Consistent marginals for the spin-½ compass J₁–J₂ chain with a field along z

Each site n ∈ ℤ has a spin Sₙ of length ½ (ħ = 1), and

H = Σₙ [SˣₙSˣₙ₊₁ + 0.5 SᶻₙSᶻₙ₊₂ − 0.5 Sᶻₙ].

Bound the ground-state energy per site, e, by requiring a cluster's density matrix to look translation invariant.

Gaps and percentages come from the printed, rounded numbers, unless stated otherwise.

On S₁…S₅, sharing each term equally among its copies gives

K = (1/4) (Sˣ₁Sˣ₂ + Sˣ₂Sˣ₃ + Sˣ₃Sˣ₄ + Sˣ₄Sˣ₅) + (1/6) (Sᶻ₁Sᶻ₃ + Sᶻ₂Sᶻ₄ + Sᶻ₃Sᶻ₅) − (1/10) (Sᶻ₁ + Sᶻ₂ + Sᶻ₃ + Sᶻ₄ + Sᶻ₅),

whose translates add up to H. The sectors of K begin at −0.31221 for even parity of the number of steps down from all spins up and −0.311 for odd. So e ≥ −0.3123 (bounds are verified and rounded outwards). Averaged over translations, the true state has the same reduced density matrix (marginal) on S₁…S₄ and S₂…S₅, and minimizing ⟨K⟩ under that condition raises the bound to −0.2997. To see what matters, each row below requires one more operator to have the same mean on all its copies in the cluster. Each was picked for its gain and simplicity, from up to 13 tried at that step.

operator | copies' means in the previous optimal density matrix | e ≥ | part of the full gain so far | lost if only this row is dropped (from unrounded values)
Sᶻₙ | 0.31, 0.12, −0.02, 0.12, 0.31 | −0.3026 | 77% | 30%
SˣₙSˣₙ₊₁ | −0.218, −0.214, −0.214, −0.218 | −0.3019 | 83% | 13%
SˣₙSˣₙ₊₂ | 0.213, 0.218, 0.213 | −0.30141 | 86% | 5%
SʸₙSʸₙ₊₂ | 0.037, 0.055, 0.037 | −0.30041 | 94% | 9%
SᶻₙSˣₙ₊₁Sˣₙ₊₂ | −0.041, −0.037, −0.038 | −0.3000 | 98% | 3%

The multipliers of these conditions add terms that cancel between translates. Rounded, they give the certificate

K′ = −0.095 Sˣ₁Sˣ₂ + 0.642 Sˣ₂Sˣ₃ + 0.426 Sˣ₃Sˣ₄ + 0.027 Sˣ₄Sˣ₅ + 0.167 Sᶻ₁Sᶻ₃ + 0.166 Sᶻ₂Sᶻ₄ + 0.167 Sᶻ₃Sᶻ₅ − 0.103 Sᶻ₁ − 0.017 Sᶻ₂ − 0.274 Sᶻ₃ − 0.064 Sᶻ₄ − 0.042 Sᶻ₅ − 0.172 Sˣ₁Sˣ₃ + 0.208 Sˣ₂Sˣ₄ − 0.036 Sˣ₃Sˣ₅ − 0.064 Sʸ₁Sʸ₃ + 0.102 Sʸ₂Sʸ₄ − 0.038 Sʸ₃Sʸ₅ − 0.248 Sᶻ₁Sˣ₂Sˣ₃ + 0.241 Sᶻ₂Sˣ₃Sˣ₄ + 0.007 Sᶻ₃Sˣ₄Sˣ₅.

The sectors of K′ begin at −0.30007 for even parity and −0.30024 for odd. So e ≥ −0.3003. The last row's −0.3000 uses the multipliers before rounding, and the full −0.2997 uses all the conditions, in separate certificates.

Matrix-product states of bond dimension χ give e ≤ −0.2952 (χ = 2) and −0.29832 (χ = 4 to 32). The best product state found has −0.29167, so the correlation energy is about 0.00665. The table's three lower bounds impose no condition, equal means for the terms of H, and equal marginals. The gap from the third to −0.29832 is given relative to the correlation energy.

cluster | states | no condition | terms of H | marginals | gap | time
S₁S₂S₃ | 8 | −0.336 | −0.322 | −0.322 | 356% | 0.4 s
S₁…S₄ | 16 | −0.311 | −0.3065 | −0.3065 | 123% | 0.03 s
S₁…S₅ | 32 | −0.3123 | −0.3019 | −0.2997 | 21% | 0.04 s
S₁…S₆ | 64 | −0.3122 | −0.3001 | −0.29892 | 9.0% | 0.08 s
S₁…S₇ | 128 | −0.3082 | −0.29921 | −0.29848 | 2.4% | 0.6 s

Hence −0.29848 ≤ e ≤ −0.29832. The lower bound comes from the marginals on S₁…S₇, by a separate certificate that is not printed. On S₁…S₇, operators outside H close 82% of the gap left at −0.29921.

uncertified mean | optimum on 5 spins | on 7 | trial state
SˣₙSˣₙ₊₁ | −0.217 | −0.217 | −0.218
SᶻₙSᶻₙ₊₂ | −0.009 | 0.001 | 0.002
Sᶻₙ | 0.157 | 0.163 | 0.163
SˣₙSˣₙ₊₂ | 0.215 | 0.216 | 0.216
SʸₙSʸₙ₊₂ | 0.034 | 0.028 | 0.028
SᶻₙSˣₙ₊₁Sˣₙ₊₂ | −0.038 | −0.039 | −0.039

The optimum has entropy under 0.01 bits on S₁…S₅ but 0.93 on S₁…S₄, a drop that no translation-invariant state can have. On S₁…S₇ the drop is 0.16 bits.

With coefficient g on O = Sᶻₙ, equal marginals within S₁…S₆ and freshly optimized trial states with χ ≤ 16 give:

g | e ≥ | e ≤ | product state | gap | ⟨O⟩ at the optimum | in the trial state
−0.25 | −0.26903 | −0.26804 | −0.26042 | 13% | 0.079 | 0.080
−0.5 | −0.29892 | −0.29832 | −0.29167 | 9.0% | 0.161 | 0.163
−0.75 | −0.3518 | −0.3506 | −0.3438 | 18% | 0.272 | 0.259
−1 | −0.4358 | −0.4340 | −0.4167 | 10% | 0.391 | 0.399
−1.5 | −0.65625 | −0.65608 | −0.62500 | 0.55% | 0.469 | 0.470